Exactly solvable pieces for the SU(5) Heisenberg model on the face-centred cubic lattice

SU(5) spins, each with five colours, sit on the infinite face-centred cubic lattice. Its 3D cell has one site (A), and A(1,0,0) is A shifted by (1,0,0) cells. Each cell's six bonds are equivalent, with J = 1: A–A(1,0,0), A–A(0,1,0), A–A(0,0,1), A–A(1,−1,0), A–A(1,0,1), A–A(0,1,1).
H = Σ J Pᵢⱼ counts each bond once, and Pᵢⱼ swaps two sites' colours. Bound the ground-state energy per site, e.

Decimal bounds are rounded outwards (lower ones down, upper ones up). Gaps and percentages come from the printed numbers.

Let p be the mean of ⟨P⟩ over the bonds. There are 6 bonds per site, so e = 6p. An operator inequality on a small piece, averaged over its symmetry copies, constrains p in any state. Minimizing e under such constraints gives a lower bound. A piece's sites are numbered as listed. The sum C of all swaps within a set equals Σ (column − row) over the boxes of its Young diagram, which has at most five rows, and subsets' diagrams combine by the Littlewood–Richardson rule. Diagrams are given by row lengths, in the order of the C terms.

Single bonds allow −1 ≤ p ≤ 1, so e ≥ −6, with the optimum p = −1.

Stars.
(a) On the twelve-arm star {A, A(1,0,0), A(−1,0,0), A(0,1,0), A(0,−1,0), A(0,0,1), A(0,0,−1), A(1,−1,0), A(−1,1,0), A(1,0,1), A(−1,0,−1), A(0,1,1), A(0,−1,−1)}, P₁₂+P₁₃+P₁₄+P₁₅+P₁₆+P₁₇+P₁₈+P₁₉+P₁,₁₀+P₁,₁₁+P₁,₁₂+P₁,₁₃ = C(1…13) − C(2…13) has minimum −4, at [3⁴,1] [3⁴] (C = −10, −6), [4,3,3,2,1] [4,3,3,2] (C = −6, −2), [4,4,2,2,1] [4,4,2,2] (C = −4, 0) and others, and next −3. Its twelve bonds give 12p ≥ −4, which the last optimum's −12 violates.
By (a), e = (1/2)(12p) ≥ −2, now at p = −1/3.

Simplices gain nothing, as p = −1/3 still satisfies the one inequality kept for these pieces: 3p ≥ −3, from equal weights on the triangle {A, A(1,0,0), A(0,0,−1)}.

Complete multipartite pieces.
(b) On the octahedron {A, A(1,1,1), A(1,0,0), A(0,1,1), A(0,1,0), A(1,0,1)}, P₁₃+P₁₄+P₁₅+P₁₆+P₂₃+P₂₄+P₂₅+P₂₆+P₃₅+P₃₆+P₄₅+P₄₆ = C(1…6) − C(5,6) − C(3,4) − C(1,2) has minimum −8, at [2,1⁴] [2] [1,1] [1,1] (C = −9, 1, −1, −1), up to swapping like groups of sites, and next −6, for example at [2,1⁴] [1,1] [1,1] [1,1] (C = −9, −1, −1, −1). Its twelve bonds give 12p ≥ −8, which the last optimum's −4 satisfies.
They gain nothing, as p = −1/3 still satisfies the one inequality kept for these pieces.

Pieces with weighted inner bonds.
(c) On the 6-site piece {A, A(1,0,0), A(0,1,0), A(0,0,−1), A(1,−1,0), A(1,0,1)}, P₁₃+P₁₄+P₁₅+P₁₆+P₂₃+P₂₄+P₂₅+P₂₆ − P₁₂ = C(1…6) − C(3…6) − 2C(1,2) has minimum −5, at [2,1⁴] [2,1,1] [1,1] (C = −9, −2, −1), [2,1⁴] [1⁴] [2] (C = −9, −6, 1), [2,2,1,1] [2,1,1] [2] (C = −5, −2, 1) and others, and next −4. Its nine bonds, counted with their weights, give 7p ≥ −5, which the last optimum's −7/3 satisfies.
They gain nothing, as p = −1/3 still satisfies both inequalities kept for these pieces. The other is −3p ≥ −3, from weights 1 (2–3) and −2 (1–2, 1–3) on the triangle {A, A(1,0,0), A(0,1,0)}.

Trial states give upper bounds.
A group of n sites, antisymmetrized in n colours, has P = −1 inside. Between groups of n and m sites with s colours in common, ⟨P⟩ = s/(nm).
Colour {A, A(1,0,0), A(1,−1,0), A(1,0,1)} with 1,2,3,4 and {A(0,0,2)} with 5, and repeat by (1,0,2), (1,−1,−1) and (0,2,1). Then p = (6 × (−1) + 12 × 0 + 12 × 1/4)/30 = −1/10, so e ≤ −3/5 = −0.6.
Colour {A, A(1,0,0), A(0,1,0), A(0,0,−1), A(1,1,1)} with 1,2,3,4,5, and repeat by (1,0,2), (1,−1,−1) and (0,2,1). Then p = (8 × (−1) + 22 × 1/5)/30 = −3/25, so e ≤ −18/25 = −0.72.
Random colours have e = 6/5, and the second state gains 48/25 on that.

Each row keeps the pieces above it, except in the last column. Gaps run from the exact fractions above to the −18/25 of the second state, relative to that gain.
pieces added | inequalities kept for these pieces (the strongest for each left side) | e ≥ | gap | e ≥ from these and single bonds
single bonds | 2 | −6.0000 | 275% | −6.0000
stars | 1 | −2.0000 | 67% | −2.0000
simplices | 1 | −2.0000 | 67% | −6.0000
complete multipartite pieces | 1 | −2.0000 | 67% | −4.0000
pieces with weighted inner bonds | 2 | −2.0000 | 67% | −4.2858
The last column also rests on:
  for complete multipartite pieces, e = (1/2)(12p) ≥ −4
  for pieces with weighted inner bonds, e = (6/7)(7p) ≥ −30/7

So −2.0000 ≤ e ≤ −0.7200.

With unweighted pieces alone, the bound depends on the number of colours as follows:
colours | inequalities that decide | e ≥
2 | 3p ≥ 0 (triangle) | 0
3 | 12p ≥ −2 (twelve-arm star) | −1
4 | 12p ≥ −3 (twelve-arm star) | −3/2
5 | 12p ≥ −4 (twelve-arm star) | −2
6 | 12p ≥ −5 (twelve-arm star) | −5/2
8 | 12p ≥ −7 (twelve-arm star) | −7/2